Weighted clusters for a compass-type model on the frustrated bilayer kagome lattice, K = (−1, −1, −1)

Spins 1/2 with Pauli matrices σ = (X, Y, Z) sit on the infinite frustrated bilayer kagome lattice. Its 2D cell has six sites (A1 to A6), and A5(1,−1) is A5 shifted by (1,−1) cells. Each cell's 27 bonds form three symmetry classes:
class 1, K₁ = −1: x-bonds A1–A3, A1–A4, A2–A5(1,−1), A2–A6(1,0), A3–A4, A5–A6(0,1); y-bonds A1–A3(−1,1), A1–A4(0,1), A2–A5, A2–A6, A3–A4(1,0), A5–A6 (in a layer, making separate nets)
class 2, K₂ = −1: z-bonds A1–A5, A2–A3, A4–A6 (rungs, making dimers)
class 3, K₃ = −1: x-bonds A1–A2, A1–A6(0,1), A2–A4(1,0), A3–A5(1,−1), A3–A6, A4–A5; y-bonds A1–A2(−1,1), A1–A6, A2–A4, A3–A5, A3–A6(1,0), A4–A5(0,−1) (diagonals between the layers, making a connected net)
H = Σ K σᵞᵢσᵞⱼ counts each bond once. Here γ is the bond's own axis. Bound the ground-state energy per site, e.

Bounds are rounded outwards (lower ones down, upper ones up). Unless stated otherwise, gaps and percentages come from the printed numbers.

Let k₁, k₂, k₃ be the means of ⟨σᵞσᵞ⟩ over each class. Then e = −2k₁ − 0.5 k₂ − 2k₃. A symmetry that permutes the bonds' axes permutes X, Y and Z with them, by a rotation that includes time reversal if the permutation is odd. A site's half of its bonds splits by axis into anticommuting sums, with norms (2, 2, 0.5) at A1. Their squares add, so e ≥ −√(2² + 2² + 0.5²) ≥ −2.8723.

Any state bounds e from above. These repeat a unit along the given cell vectors, perhaps with commuting or disjoint gates on top, so that interval arithmetic can evaluate them on the infinite lattice.
optimized unit | repeated by | e ≤
six unentangled spins | (1,0) (0,1) | −2 + 10⁻⁶
six spins with 27 commuting gates exp(−iθSᶻSᶻ), one a bond, in local axes | (1,0) (0,1) | −2.1563
one 14-site and one 10-site cluster | (2,−2) (1,1) | −2.1060
one 14-site and one 10-site cluster joined by four 4-site and two 2-site gates | (2,−2) (1,1) | −2.1455

For Anderson's cluster bound, spread one cell's total couplings, −12 for k₁, −3 for k₂ and −12 for k₃, over the matching terms in a cluster, to make an operator W. Averaged over its symmetry copies, ⟨W⟩ = 6e in the ground state, so e ≥ λ/6 for its lowest eigenvalue λ. The weights can be tuned, and other terms added with weights that cancel over equivalent places, since neither changes that average. These are six of 47 clusters tried with tuned weights, each the best trade-off of bound and simplicity in its size range, except IV, picked as a weaker contrast:
I, a tetrahedron with one of its 14 neighbours: A1, A2, A4, A6, A5(0,−1)
II, a 6-site simplex with one of its twelve neighbours: A1, A2, A3, A4, A5, A6, A2(−1,1)
III, a tetrahedron with five of its 14 neighbours: A1, A2, A4, A6, A5, A3, A1(0,−1), A5(0,−1), A2(−1,1)
IV, a class-1 triangle with six of its 15 neighbours: A1, A3, A4, A2, A5, A6, A1(0,−1), A4(1,0), A3(−1,1)
V, a 6-site simplex with five of its twelve neighbours: A1, A2, A3, A4, A5, A6, A2(−1,1), A3(−1,1), A4(0,1), A6(0,1), A1(0,−1)
VI, a class-1 triangle with nine of its 15 neighbours: A1, A3, A4, A2, A5, A6, A1(0,−1), A4(1,0), A3(−1,1), A3(−1,0), A4(0,1), A1(1,−1)

The table has certified lower bounds on e, with the number of free weights in brackets. The gap is from a row's best bound to the best trial state's energy, relative to that energy's magnitude, 2.1563.
cluster | sites | bonds by class | equal weights | tuned weights | added pair terms | added four-site terms | gap | seconds
I | 5 | 3+1+4 | −2.6313 | −2.5922 (5) | −2.4592 (16) | −2.4526 (22) | 14% | 0.2
II | 7 | 7+3+7 | −2.4575 | −2.4052 (14) | −2.3526 (44) | not run | 9.1% | 0.7
III | 9 | 9+4+9 | −2.3502 | −2.3195 (19) | −2.2698 (83) | not run | 5.3% | 14
IV | 9 | 9+3+9 | −2.3465 | −2.3405 (4) | −2.3209 (14) | not run | 7.6% | 0.4
V | 11 | 13+5+13 | −2.3649 | −2.2876 (28) | −2.2366 (129) | not run | 3.7% | 46
VI | 12 | 15+3+12 | −2.7610 | −2.3178 (7) | −2.2674 (31) | not run | 5.2% | 11
On V, tuned weights close 37% of the gap from −2.3649 and added pair terms 24%. The 11 sites of V beat the 12 of VI by 0.0308.

Number the sites of VI from 1 to 12. Each row's terms share its weight evenly.
for | terms | equal weight | mean in a ground state of that W | tuned weight
k₁ | 1–2, 1–3, 2–3 | −2.4 | 0.185 | −4.5
k₁ | 1–9, 2–8, 3–7 | −2.4 | 0.923 | −3.3
k₁ | 1–11, 2–12, 3–10 | −2.4 | 0.942 | −2.5
k₁ | 4–5, 4–6, 5–6 | −2.4 | 0.916 | −2.6
k₁ | 7–10, 8–12, 9–11 | −2.4 | 0.978 | 0.9
k₂ | 1–5, 2–4, 3–6 | −3 | 0.142 | −3
k₃ | 1–4, 2–6, 3–5 | −3 | 0.163 | −5.4
k₃ | 1–6, 2–5, 3–4 | −3 | 0.904 | −5
k₃ | 4–8, 5–9, 6–7 | −3 | 0.201 | −2.1
k₃ | 4–12, 5–11, 6–10 | −3 | 0.956 | 0.5
Equal weights let k₃ be 0.163 on 1–4 but 0.956 on the equivalent 4–12. Tuning gives these two terms the weights −1.8 and 0.17, and both means become 0.564 in a mixture of the tuned W's lowest states. With these rounded weights, interval Cholesky factorization proves W ≥ −13.9085, so e ≥ −2.3181. The table's −2.3178 comes from a separate certificate, with the weights tuned to seven decimals.

That optimum still tells apart operators that the lattice makes equivalent. Added terms equalize the sets (a), (b) and (c) in turn, each the best of up to four tried, using eleven of the 24 further free weights.
set | added terms | mean just before its turn | weight
(a) | Y₁Y₄, Y₂Y₆, Y₃Y₅ | 0.540 | 0.567
(a) | X₁X₆, X₂X₅, X₃X₄ | 0.544 | 0.457
(a) | Y₄Y₈, Y₆Y₇, Y₅Y₉ | 0.586 | 0.664
(a) | X₆X₁₀, X₅X₁₁, X₄X₁₂ | 0.000 | −1.688
(b) | Y₁Y₂, Y₁Y₃, Y₂Y₃ | 0.459 | −1.524
(b) | X₁X₉, X₂X₈, X₃X₇ | 0.556 | 1.184
(b) | X₁X₁₁, X₃X₁₀, X₂X₁₂ | 0.512 | 0.541
(b) | X₄X₅, X₄X₆, X₅X₆ | 0.472 | −0.928
(b) | X₇X₁₀, X₉X₁₁, X₈X₁₂ | 0.533 | 0.727
(c) | Z₁Z₂, Z₁Z₃, Z₂Z₃ | −0.153 | −1.528
(c) | Z₁Z₉, Z₂Z₈, Z₃Z₇ | −0.130 | 0.942
(c) | Z₁Z₁₁, Z₃Z₁₀, Z₂Z₁₂ | −0.131 | 0.815
(c) | Z₄Z₅, Z₄Z₆, Z₅Z₆ | −0.151 | −0.827
(c) | Z₇Z₁₀, Z₉Z₁₁, Z₈Z₁₂ | −0.068 | 0.598
The ten earlier weights are now −4.811, −2.28, −1.493, −3.983, 0.567, −3, −4.81, −4.595, −2.671, 0.076. With this rounding, W ≥ −13.6521, so e ≥ −2.2754, a gain of 0.0427. With unrounded weights, the three steps bring 60%, 15% and 25% of the gain. The table's −2.2674 comes from a separate certificate, with all 31 free weights tuned to seven decimals.

The best lower bound is the table's entry for V with added pair terms, whose certificate isn't printed. So −2.2366 ≤ e ≤ −2.1563, which is 0.1563 to 0.2366 below the unentangled state's −2.
uncertified mean | optimum of cluster V | best trial state | difference × coefficient in e
k₁ | 0.5511 | 0.5325 | 0.0372
k₂ | 0.0824 | 0.1043 | −0.0110
k₃ | 0.5465 | 0.5196 | 0.0538
The last column adds up to 0.0800, which differs from cluster V's gap of 0.0803 as its optimum's means are only approximate.

Retuning cluster V, without added terms, at other values of K₃ gives these bounds, beside its uncertified means:
K₃ | e ≥ | k₁ | k₂ | k₃
−1.75 | −3.1265 | 0.55 | 0.05 | 0.57
−1.5 | −2.8427 | 0.56 | 0.06 | 0.56
−1.25 | −2.5627 | 0.57 | 0.07 | 0.56
−0.75 | −2.0193 | 0.59 | 0.11 | 0.53
−0.5 | −1.7614 | 0.60 | 0.14 | 0.50
0 | −1.3403 | 0.59 | 0.31 | −0.001
Used as a trial state at another K₃, the original ground state has energy e + (2k₃)(K₃ + 1), which can't be below that row's bound. Since e ≤ −2.1563, K₃ = 0 gives k₃ ≥ (−1.3403 + 2.1563)/2 ≥ 0.408 and K₃ = −1.75 gives k₃ ≤ (−3.1265 + 2.1563)/(−1.5) ≤ 0.647.